Two-dimensional Be²⁺ in a cavity of radius 0.25, antisymmetric: a lower bound from the local energy, built term by term

Electrons 1 and 2 move in the xy plane around a fixed nucleus of charge 4. Their distances from it are a and b, and from each other u, and ∇ acts on the coordinates of both. A hard wall confines them to a ≤ 0.25 and b ≤ 0.25. E is the lowest level with orbital angular momentum 0 whose spatial wave function is antisymmetric in 1 and 2 and even under y → −y. In atomic units
  H = −∇²/2 + V, with V = −4/a − 4/b + 1/u.
A large variational calculation gives E ≈ 157.487 (computed). The task is to prove a lower bound without a basis set.

Use Hylleraas's coordinates s = a + b, t = a − b and u. Let p = ab, and let c = (a² + b² − u²)/(2ab) be the cosine of the angle at the nucleus. So V = 1/u − 4s/p, and the configurations are |t| ≤ u ≤ s, with a ≤ 0.25 and b ≤ 0.25. The lowest state is unique and has no nodes beyond those that its symmetry forces, so it is χ times a function of s, t and u that is even in t, where χ = st. As ∇²χ = 0, ∇²(χf) = χΔf, where Δf = ∇²f + 2∇χ·∇f/χ. Then
  |∇s|² = 2, |∇t|² = 2, |∇u|² = 2, ∇s·∇t = 0, ∇s·∇u = s(1 − c)/u, ∇t·∇u = t(1 + c)/u, Δs = 4/s + s/p, Δt = 4/t − t/p, Δu = 6/u.

The local energy of φ = χ exp(−S) is
  W = Hφ/φ = V + ΔS/2 − |∇S|²/2.
For any state ψ of this form, integration by parts gives ⟨ψ|H − W|ψ⟩ = ∫|∇ψ − ψ∇φ/φ|²/2 ≥ 0, so E ≥ inf W (Barta's inequality). Here S must be finite inside the region. It may have cusps, but no kink across a surface, which would add a delta function to W. W is concave in the coefficients of S, so optimizing them is a convex problem with one constraint for each configuration, and only a few constraints are active. Adding a multiple of f to S changes W at the rate Δf/2 − ∇S·∇f. It can raise the best bound by at most its coefficient times the sum of these rates, weighted by the active constraints' Lagrange multipliers. Limits are for ε → 0⁺. Where W diverges, the constraint is that its leading coefficient is not negative, and the rates are those of that coefficient. The rates use the printed coefficients. Multipliers and optimized values are only computed. The multipliers add up to 1, apart from those where W diverges, and negligible ones are left out. “Proved” means that W ≥ the bound, with its denominators cleared, was verified rigorously for all configurations by Bernstein subdivision. Proved bounds are rounded down, and the gaps and their percentages come from the bounds and E as printed.

Start with S = αs + βu + γ(ln(0.0625 − a²) + ln(0.0625 − b²)), for which
  ∂S/∂s = α − γa/(1/16 − a²) − γb/(1/16 − b²),
  ∂S/∂t = −γa/(1/16 − a²) + γb/(1/16 − b²),
  ∂S/∂u = β,
  ΔS = 4α/s + 6β/u + αs/p − 4γ/(1/16 − a²) − 4γa/(s(1/16 − a²)) − 4γa/(t(1/16 − a²)) − 4γa²/(1/16 − a²)² − 4γ/(1/16 − b²) − 4γb/(s(1/16 − b²)) + 4γb/(t(1/16 − b²)) − 4γb²/(1/16 − b²)².
With γ = −1, β = −0.2 and α = 8, E ≥ 119 is proved, which leaves a gap of 38 to the computed E.
At the optimum, the active constraints are:
  (1) s = 0.25, t = 0, u = 0.17 (86° apart as seen from the nucleus): multiplier 1
  (2) s = 0.3 − ε, t = 0.2, u = 0.2 (electron 1 at the wall, in line on the same side of the nucleus): ε²W → −2γ² − 2γ, multiplier 43
  (3) s = 0.2 + ε, t = 0.2, u = 0.2 (electron 2 at the nucleus, in line on the same side of the nucleus): εW → α − 8, multiplier 10

Each new term comes from a scan of simple ones, with constants sized from the variational wave function. Every candidate in turn is added, with all the coefficients roughly optimized, and one is picked by how much of the gap it closes, with a penalty for a long Δf. The other candidates shown are sampled afterwards, favouring those that gain, but leaving out any that beat it or nearly tie. Pairs of the candidates shown are tried too, though some may be skipped. A pair is kept only if it looks clearly better than those tried that include the term picked and have no tiny coefficient. The search also tries dropping a term that it added earlier, or changing any constant in it. These tries are reported only when they are adopted.

Round 1. About 100 candidates are tried for a term δf, including these:
  f = u²/(0.5 + s), Δf = 16/(0.5 + s) − 4s(1 − c)/(0.5 + s)² − 4u²/(s(0.5 + s)²) − su²/(p(0.5 + s)²) + 4u²/(0.5 + s)³.
  f = a⁴ + b⁴, Δf = 16(s² + t²).
  f = st², Δf = 12s + 4t²/s − st²/p.
  f = t²u², Δf = 8t²(3 + c) + 12u² − 2t²u²/p.
  f = ln(1 + s + u), Δf = 4/(s(1 + s + u)) + 6/(u(1 + s + u)) + s/(p(1 + s + u)) − 4/(1 + s + u)² − 2s(1 − c)/(u(1 + s + u)²).
  f = st²/(0.02 + s² + t²), Δf = 12s/(0.02 + s² + t²) + 4t²/(s(0.02 + s² + t²)) − st²/(p(0.02 + s² + t²)) − 48st²/(0.02 + s² + t²)² − 2s³t²/(p(0.02 + s² + t²)²) + 2st⁴/(p(0.02 + s² + t²)²) + 16s³t²/(0.02 + s² + t²)³ + 16st⁴/(0.02 + s² + t²)³.
With all the coefficients optimized again:
  f | rates at (1), (2), (3) | weighted sum | best δ | bound
  u²/(0.5 + s) | 2.5, 0, −0.082 | 1.7 | no gain (meaning under about 1% of what is left to gain)
  a⁴ + b⁴ | 0.29, 0, 0 | 0.29 | 94 | 142
  st² | 1.5, 0, −0.04 | 1.1 | 15 | 132
  t²u² | 0.173, 0, −0.016 | 0.013 | no gain
  ln(1 + s + u) | −9.0, 0, 0.71 | −1.9 | no gain
  st²/(0.02 + s² + t²) | 18, 0, −0.4 | 14 | 1.3 | 134
Keep a⁴ + b⁴, so that S = αs + βu + γ(ln(0.0625 − a²) + ln(0.0625 − b²)) + δ(a⁴ + b⁴).
With δ = 90, γ = −0.96, β = −0.2 and α = 8, E ≥ 141.2 is proved, which leaves a gap of 16.
At the optimum, the active constraints are:
  (1) s = 0.231, t = 0, u = 0.148 (80° apart as seen from the nucleus): multiplier 0.71
  (2) s = 0.258, t = 0.171, u = 0.171 (in line on the same side of the nucleus): multiplier 0.29
  (3) s = 0.2 + ε, t = 0.2, u = 0.2 (electron 2 at the nucleus, in line on the same side of the nucleus): εW → α − 8, multiplier 13

Round 2. About 100 candidates are tried for a term ηf, including these:
  f = t⁴/s³, Δf = 40t²/s³ + 12t⁴/s⁵ − 7t⁴/(s³p).
  f = u²/(0.5 + u), Δf = 16/(0.5 + u) − 14u/(0.5 + u)² + 4u²/(0.5 + u)³.
  f = st²/(0.02 + s² + t²).
  f = su, Δf = 2s(4 − c)/u + 4u/s + su/p.
  f = t²/(0.2 + s)³, Δf = 12/(0.2 + s)³ − 2t²/(p(0.2 + s)³) − 12t²/(s(0.2 + s)⁴) − 3st²/(p(0.2 + s)⁴) + 24t²/(0.2 + s)⁵.
With all the coefficients optimized again:
  f | rates at (1), (2), (3) | weighted sum | best η | bound
  t⁴/s³ | 0, 15, −7 | −87 | −0.13 | 148.9
  u²/(0.5 + u) | 3.4, −2.4, 0 | 1.7 | 0.33 | 142.1
  st²/(0.02 + s² + t²) | 19, −14, −0.4 | 4.2 | 0.26 | 142.2
  su | 0.92, −6.5, 0.2 | 1.4 | no gain
  t²/(0.2 + s)³ | 75, 0.69, −11 | −90 | no gain
Keep t⁴/s³, so that S = αs + βu + γ(ln(0.0625 − a²) + ln(0.0625 − b²)) + δ(a⁴ + b⁴) + ηt⁴/s³.
With η = −0.13, δ = 86, γ = −0.994, β = −0.15 and α = 7.24, E ≥ 148.8 is proved, which leaves a gap of 8.7.
At the optimum, the active constraints are:
  (1) s = 0.199, t = 0.158, u = 0.158 (in line on the same side of the nucleus): multiplier 0.48
  (2) s = 0.214, t = 0, u = 0.175 (110° apart as seen from the nucleus): multiplier 0.45
  (3) s = 0.246, t = 0.213, u = 0.213 (in line on the same side of the nucleus): multiplier 0.07

Round 3. About 100 candidates are tried for a term ζf, including these:
  f = ln(0.5 + u), Δf = 6/(u(0.5 + u)) − 2/(0.5 + u)².
  f = u²/(0.05 + s), Δf = 16/(0.05 + s) − 4s(1 − c)/(0.05 + s)² − 4u²/(s(0.05 + s)²) − su²/(p(0.05 + s)²) + 4u²/(0.05 + s)³.
  f = u²/(0.05 + s)², Δf = 16/(0.05 + s)² − 8s(1 − c)/(0.05 + s)³ − 8u²/(s(0.05 + s)³) − 2su²/(p(0.05 + s)³) + 12u²/(0.05 + s)⁴.
  f = s³, Δf = 24s + 3s³/p.
With all the coefficients optimized again:
  f | rates at (1), (2), (3) | weighted sum | best ζ | bound
  ln(0.5 + u) | 8.2, −5.0, −51 | −1.9 | −0.37 | 149.4
  u²/(0.05 + s) | 17, 2.2, −27 | 7.3 | 0.11 | 149.5
  u²/(0.05 + s)² | 80, 10, −23 | 41 | 0.018 | 149.6
  s³ | 2.2, 0.64, −3.1 | 1.1 | 4.9 | 151.8
Keep s³, so that S = αs + βu + γ(ln(0.0625 − a²) + ln(0.0625 − b²)) + δ(a⁴ + b⁴) + ηt⁴/s³ + ζs³.
With ζ = 5, η = −0.18, δ = 80, γ = −0.987, β = −0.15 and α = 6.76, E ≥ 151.7 is proved, which leaves a gap of 5.8.

So far, S = 6.76s − 0.15u − 0.987(ln(0.0625 − a²) + ln(0.0625 − b²)) + 80(a⁴ + b⁴) − 0.18t⁴/s³ + 5s³
gives E ≥ 151.7. The gap is 15% of the first one. Optimized, all the terms give 151.8, and leaving out one that was added earlier would give:
  without a⁴ + b⁴: 133
  without t⁴/s³: 141.6

The search went further. Those steps are left out, as each gained little or was not proved, but they did lead to a better bound. The best one proved is E ≥ 152.1, which leaves a gap of 5.4, and comes from
  S = 6.78s − 0.26u − 0.989(ln(0.0625 − a²) + ln(0.0625 − b²)) + 80(a⁴ + b⁴) − 0.19t⁴/s³ + 5s³ + 0.06u²/s.